Spin conditions in density-matrix bounds: PN⁻ at 3.1 Å, (7e, 6o)

The bond is stretched from 1.56 to 3.1 Å. H is the Coulomb Hamiltonian of 7 electrons in the 6 natural orbitals of a ²B₁ CASSCF/cc-pVDZ solution, with 8 inner orbitals (6 a₁, 1 b₁, 1 b₂) kept full. This finite model is defined by its integrals in double precision, and its lower bounds say nothing about the continuum.

Orbitals (C2v labels; main atomic weights):
1 (b₁): P 3pπ
2 (a₁): σ; N 2p 56%, P 3p 42%
3 (b₂): π; N 2p 52%, P 3p 48%
4 (b₁): N 2pπ
5 (b₂): π*; P 3p 51%, N 2p 49%
6 (a₁): σ*; P 3p 56%, N 2p 42%

The determinant Φ with occupations |222100⟩ and unpaired spins up lies at −394.7390 hartree. E is H's lowest doublet eigenvalue, in millihartree (mEh) from there, and −E will be called the correlation energy. How much does each way of imposing the spin tighten the lower bound, and can the bounds order the doublet and the quartet of this H?

Energy bounds are rounded outwards (lower ones down, upper ones up). The gaps and percentages that follow come from the printed numbers.

⟨H⟩ is linear in the one- and two-electron density matrices (the moments), so its minimum under conditions that every state obeys is a lower bound, here certified in interval arithmetic. The minimizing moments are called the optimum. With annihilators a, occupations n = a†a and their total N, ⟨B†B⟩ ≥ 0 for any linear combination B of monomials aa (D), a†a† (Q) or a†a (G). For aaa (T1) or a†aa (T2), the three-electron terms cancel in ⟨B†B + BB†⟩ ≥ 0. T2′ is ⟨B†B + CC†⟩ ≥ 0, where C is of type a†aa and B adds single annihilators to it.

Full CI (54 ²B₁ functions) gives a state Ψ with the leading weights |222100⟩ 0.251, |220120⟩ 0.181, |221110⟩ 0.138, |211111⟩ 0.123, |202102⟩ 0.077, |212101⟩ 0.067 and occupations 1.999, 1.384, 1.098, 1.001, 0.902, 0.617. With such a weight, Φ may lie well above the Hartree–Fock determinant, which would make relative gaps look smaller. Another doublet lies only about 0.97 mEh higher, so an optimum may resemble a mixture of states more than Ψ. Ψ proves E ≤ −321.63 and is numerically exact, so a lower bound's gap to that is its own slack. The lowest quartet (⁴B₁, led by |221110⟩ 0.456, |212101⟩ 0.152) is at most −317.00 and the lowest sextet (⁶A₁, led by |121111⟩ 0.692, |111112⟩ 0.308) is at most −311.0.

With only ⟨X(N − 7)⟩ = 0, for X = 1 or a†a, every spin is admitted. ⟨X(S_z − 1/2)⟩ = 0 admits every S ≥ 1/2. ⟨S²⟩ = 3/4 can also be put on spin-averaged moments. One can also fix ⟨S²⟩ together with any S_z of the doublet. In the top component, S_z = 1/2, which is Ψ's and has 4 ↑ and 3 ↓ electrons, ⟨S₋S₊⟩ = 3/4 − 1/2×3/2 = 0, so ⟨XS₊⟩ = 0 as well.

Lower bounds on E, with gaps over the correlation energy:
imposed | moments | DQG | DQG+T1 | DQG+T1+T2′ | seconds | ⟨S²⟩ at DQG
no spin | 120 | −339.31 (5.5%) | −335.60 (4.3%) | −331.59 (3.1%) | 0.09/0.1/0.4 | 3.25
S², averaged | 120 | −337.67 (5.0%) | −335.45 (4.3%) | −331.42 (3.0%) | 0.09/0.1/0.4 | 0.75
S_z = 1/2 alone | 276 | −337.96 (5.1%) | −333.91 (3.8%) | −330.64 (2.8%) | 0.2/0.4/1.5 | 3.53
S², S_z = 1/2, S₊ | 276 | −335.10 (4.2%) | −332.44 (3.4%) | −329.72 (2.5%) | 0.2/0.3/1.7 | 0.75

The top component closes 16% of the averaged DQG gap.

With S_z = 1/2 alone, the DQG optimum breaks ⟨XS₊⟩ = 0 for X = a†₅↓a₅↑.
term of XS₊ | Ψ | that optimum
a†₁↑a†₅↓a₅↑a₁↓ | 0.000 | 0.105
a†₂↑a†₅↓a₅↑a₂↓ | −0.037 | 0.002
a†₃↑a†₅↓a₅↑a₃↓ | 0.051 | 0.127
a†₄↑a†₅↓a₅↑a₄↓ | −0.060 | 0.191
n₅↓ − n₅↑n₅↓ | 0.092 | 0.245
a†₅↓a†₆↑a₆↓a₅↑ | −0.045 | 0.061
sum | 0.001 (0 before rounding) | 0.731

Even in the top component, the DQG optimum violates T1, for example on orbitals 1 [P 3pπ] and 4 [N 2pπ]. For B = a₄↓a₄↑a₁↓ (braces are anticommutators), {B†, B} = n₁↓n₄↑n₄↓ + (1−n₁↓)(1−n₄↑)(1−n₄↓) = 1 − n₁↓ − n₄↑ − n₄↓ + n₁↓n₄↑ + n₁↓n₄↓ + n₄↑n₄↓ has the rounded mean 0.000 in Ψ, but −0.035 in that optimum. Alone, this inequality gives E ≥ −335.03, closing 0.5% of the gap.

There too, the DQG optimum violates T2, for example on orbitals 2 [σ], 4 [N 2pπ] and 6 [σ*]. Take B₁ = a†₄↑a₂↓a₂↑ and B₂ = a†₄↓a₆↓a₂↓.
rounded mean of | Ψ | DQG
{B₁†, B₁} = n₂↑n₂↓(1−n₄↑) + (1−n₂↑)(1−n₂↓)n₄↑ = n₄↑ + n₂↑n₂↓ − n₂↑n₄↑ − n₂↓n₄↑ | 0.248 | 0.319
{B₂†, B₂} = n₂↓(1−n₄↓)n₆↓ + (1−n₂↓)n₄↓(1−n₆↓) | 0.122 | 0.025
{B₁†, B₂} = −[n₂↓ + (1−n₂↓)]a†₂↑a†₄↓a₆↓a₄↑ = −a†₂↑a†₄↓a₆↓a₄↑ | −0.168 | −0.139
In the last column the cross term's size exceeds the Cauchy–Schwarz limit √(0.319×0.025) = 0.089. For B = B₁ + 2B₂, ⟨B†B + BB†⟩ = 0.319 + 4×0.025 − 4×0.139 = −0.137, against 0.064 in Ψ. Alone, this 2×2 block gives E ≥ −335.06, closing 0.3% of the gap.

With averaged moments, the DQG optimum violates T1, for example on orbitals 3 [π] and 5 [π*]. Take B₁ = a₅↑a₃↓a₃↑ and B₂ = a₅↓a₅↑a₃↑.
rounded mean of | averaged Ψ | DQG
{B₁†, B₁} = n₃↑n₃↓n₅↑ + (1−n₃↑)(1−n₃↓)(1−n₅↑) = 1 − n₃↑ − n₃↓ − n₅↑ + n₃↑n₃↓ + n₃↑n₅↑ + n₃↓n₅↑ | 0.000 | 0.116
{B₂†, B₂} = n₃↑n₅↑n₅↓ + (1−n₃↑)(1−n₅↑)(1−n₅↓) | 0.000 | 0.013
{B₁†, B₂} = −[n₃↑n₅↑ − (1−n₃↑)(1−n₅↑)]a†₃↓a₅↓ = (1 − n₃↑ − n₅↑)a†₃↓a₅↓ | 0.000 | −0.077
In the last column the cross term's size exceeds the Cauchy–Schwarz limit √(0.116×0.013) = 0.039. For B = B₁ + 2B₂, ⟨B†B + BB†⟩ = 0.116 + 4×0.013 − 4×0.077 = −0.140, against 0.000 in the averaged Ψ.

The quartet is bounded with averaged moments and ⟨S²⟩ = 15/4. With the top component's bounds and the two trial energies, that encloses its height above the doublet.
conditions | quartet ≥ | at least | at most
DQG | −339.3 | −339.3 − (−321.63) = −17.67 | −317.00 − (−335.10) = 18.10
DQG+T1 | −332.86 | −332.86 − (−321.63) = −11.23 | −317.00 − (−332.44) = 15.44
DQG+T1+T2′ | −329.55 | −329.55 − (−321.63) = −7.92 | −317.00 − (−329.72) = 12.72
No rung decides the order.